The Ca–Si spin correlation in triplet CaSi from energy bounds alone

CaSi has a bond of 2.79 Å, with z pointing from Ca to Si. Ĥ is the Coulomb Hamiltonian of 6 electrons (28 more are frozen) in 8 orbitals: 9σ² 10σ² 4π² of Hartree–Fock (ROHF) in cc-pVTZ, and the 4 virtual combinations closest to the ANO-RCC-MB space. Its rounded integrals define a finite-basis problem, not the continuum one. Energies are in mEh, with totals counted from E(ROHF) = −965.621 Eh. The spin-averaged Fock levels are 9σ −516 (84% on Si), 10σ −208 (54% on Ca), 4π −86 (91% on Si), 11σ 4 (63% on Ca), 5π 71 (91% on Ca) and 12σ 173 (67% on Ca). Percentages are uncertified weights of orbitals on atoms and, below, of vectors in excitations i → a of the ROHF determinant (only the largest are listed).

ψ is the lowest of 384 ³A₂ states (in C₂v), and A is the Ca–Si spin correlation, the scalar product of the valence spins on the two atoms. Operators are projected on these states. Atomic orbitals are the valence ANO-RCC-MB functions, projected on the active orbitals and Löwdin-orthogonalized. Enclose ⟨A⟩ in ψ from the concavity of the lowest energy of Ĥ + λA, using a sharp floor under the second level and these trial states, found anew at each λ in fixed orbitals: configuration interaction truncated by excitation rank. Bounds are rounded outwards. Widths are taken from the printed bounds; other table entries, intermediate steps and diagnostics use unrounded values.

As exceptions, the worked example's bounds on ⟨A⟩, its δ, each λ* and ratios quoted in the text come from the printed numbers. The Ritz bound U is rounded up, and Temple's L down.

The ROHF value is −0.455. A's spectrum lies between A₋ = −3 and A₊ = 0.25. With ψ as a trial state, the lowest ³A₂ level of Ĥ + λ(A + 0.45) obeys E₀(λ) ≤ E₀(0) + λ(⟨A⟩ + 0.45). So ⟨A⟩ is enclosed by a Ritz bound U ≥ E₀(0) and Temple's L = E − σ²/(β − E) ≤ E₀(±λ), where E and σ are a trial state's mean energy and spread. β is the second level (at λ = 0, 78% 10σ → 11σ) rounded down, and is proved by an untimed Cholesky factorization after lifting the lowest state. λ is in mEh.

CISDT (227 functions) has U = −51.44. At λ = 50, L = −88.113 − 31.046²/(9 + 88.113) ≈ −98.04, so ⟨A⟩ ≥ −0.45 + (−98.04 + 51.44)/50 ≈ −1.39. At λ = −50, L = −38.947 − 22.019²/(3 + 38.947) ≈ −50.51, so ⟨A⟩ ≤ −0.45 + (−51.44 + 50.51)/50 ≈ −0.46.
λ | E | σ | β | L | ⟨A⟩
−100 | −47.75 | 20.1 | −19 | −61.79 | ≤ −0.34
−50 | −38.95 | 22.0 | 3 | −50.51 | ≤ −0.46
−20 | −43.35 | 22.9 | 7 | −53.73 | ≤ −0.33
−10 | −46.89 | 23.2 | 8 | −56.66 | ≤ 0.08
0 | −51.45 | 23.6 | 9 | −60.66 | –
10 | −56.99 | 24.3 | 10 | −65.78 | ≥ −1.89
20 | −63.46 | 25.3 | 10 | −72.16 | ≥ −1.49
50 | −88.11 | 31.0 | 9 | −98.04 | ≥ −1.39
100 | −145.12 | 50.7 | −10 | −164.13 | ≥ −1.58

Summed over excited states, the uncertified curvature −E₀″(0) is χ = 2×0.357²/62 (78% 10σ → 11σ) + 2×0.338²/151 (34% 10σ² → 11σ²) + 2×0.295²/163 (31% 10σ 4π → 11σ 5π) + 2×0.311²/224 (25% 9σ → 11σ) + … ≈ 0.00992. If the uncertainty δ = U − L(0) = 9.22 and χ stayed constant, ±λ would give a width of 2δ/λ + χλ, which is least, 0.86, at λ* = √(18.44/0.00992) ≈ 43. Of the actual 0.93, rounding aside, about 54% comes from curvature, 44% from the errors of L and the rest from the error of U. Upper bounds E cannot replace L: doing so at λ = ±0.2 would claim [−0.95676, −0.95480], and miss the true −0.95764.

For each trial space, trying round λ in a range set by λ*, the excitation gap and A's spread, and with the width in units of 0.503, the distance from ROHF's −0.455 to the uncertified true −0.958:
trial | dimension | ms each | δ | λ* | best λ tried | lower | upper | width
ROHF | 1 | <0.1 | 1900 | 620 | ±50 | A₋ | A₊ | 6.5
CIS | 15 | 0.3 | 760 | 390 | 100, −50 | A₋ | A₊ | 6.5
CISD | 85 | 0.5 | 29 | 76 | ±50 | −1.9 | 0.2 | 4.2
CISDT | 227 | 2 | 9.2 | 43 | ±50 | −1.39 | −0.46 | 1.8
CISDTQ | 349 | 7 | 0.40 | 9.0 | ±10 | −1.05 | −0.86 | 0.38
CISDTQ5 | 383 | 7 | 0.00017 | 0.19 | ±0.2 | −0.9595 | −0.9557 | 0.0076

From CISDT to CISDTQ5, δ shrinks 54000-fold and the width 240-fold. The ROHF value, −0.45495, is first excluded by CISDT, and CISDTQ5 proves that correlation in this space lowers ⟨A⟩ by 0.5007 to 0.5046. ⟨A⟩ is negative, as CISDT is the first to prove.

Varying Ca–Si, with new orbitals, CISDTQ5 gives:
Ca–Si | ROHF value | β − U | δ | λ | lower | upper
2.40 Å | −0.5 | 64 | 0.00023 | ±0.2 | −1.0143 | −1.0101
2.79 Å | −0.45 | 61 | 0.00017 | ±0.2 | −0.9595 | −0.9557
3.30 Å | −0.32 | 59 | 0.0016 | ±0.5 | −0.748 | −0.735
3.80 Å | −0.19 | 56 | 0.00066 | ±0.5 | −0.4083 | −0.4003
4.50 Å | −0.07 | 59 | 5.0×10⁻⁵ | ±0.2 | −0.1036 | −0.1025

So ⟨A⟩ rises at each step from 2.40 Å to 4.50 Å.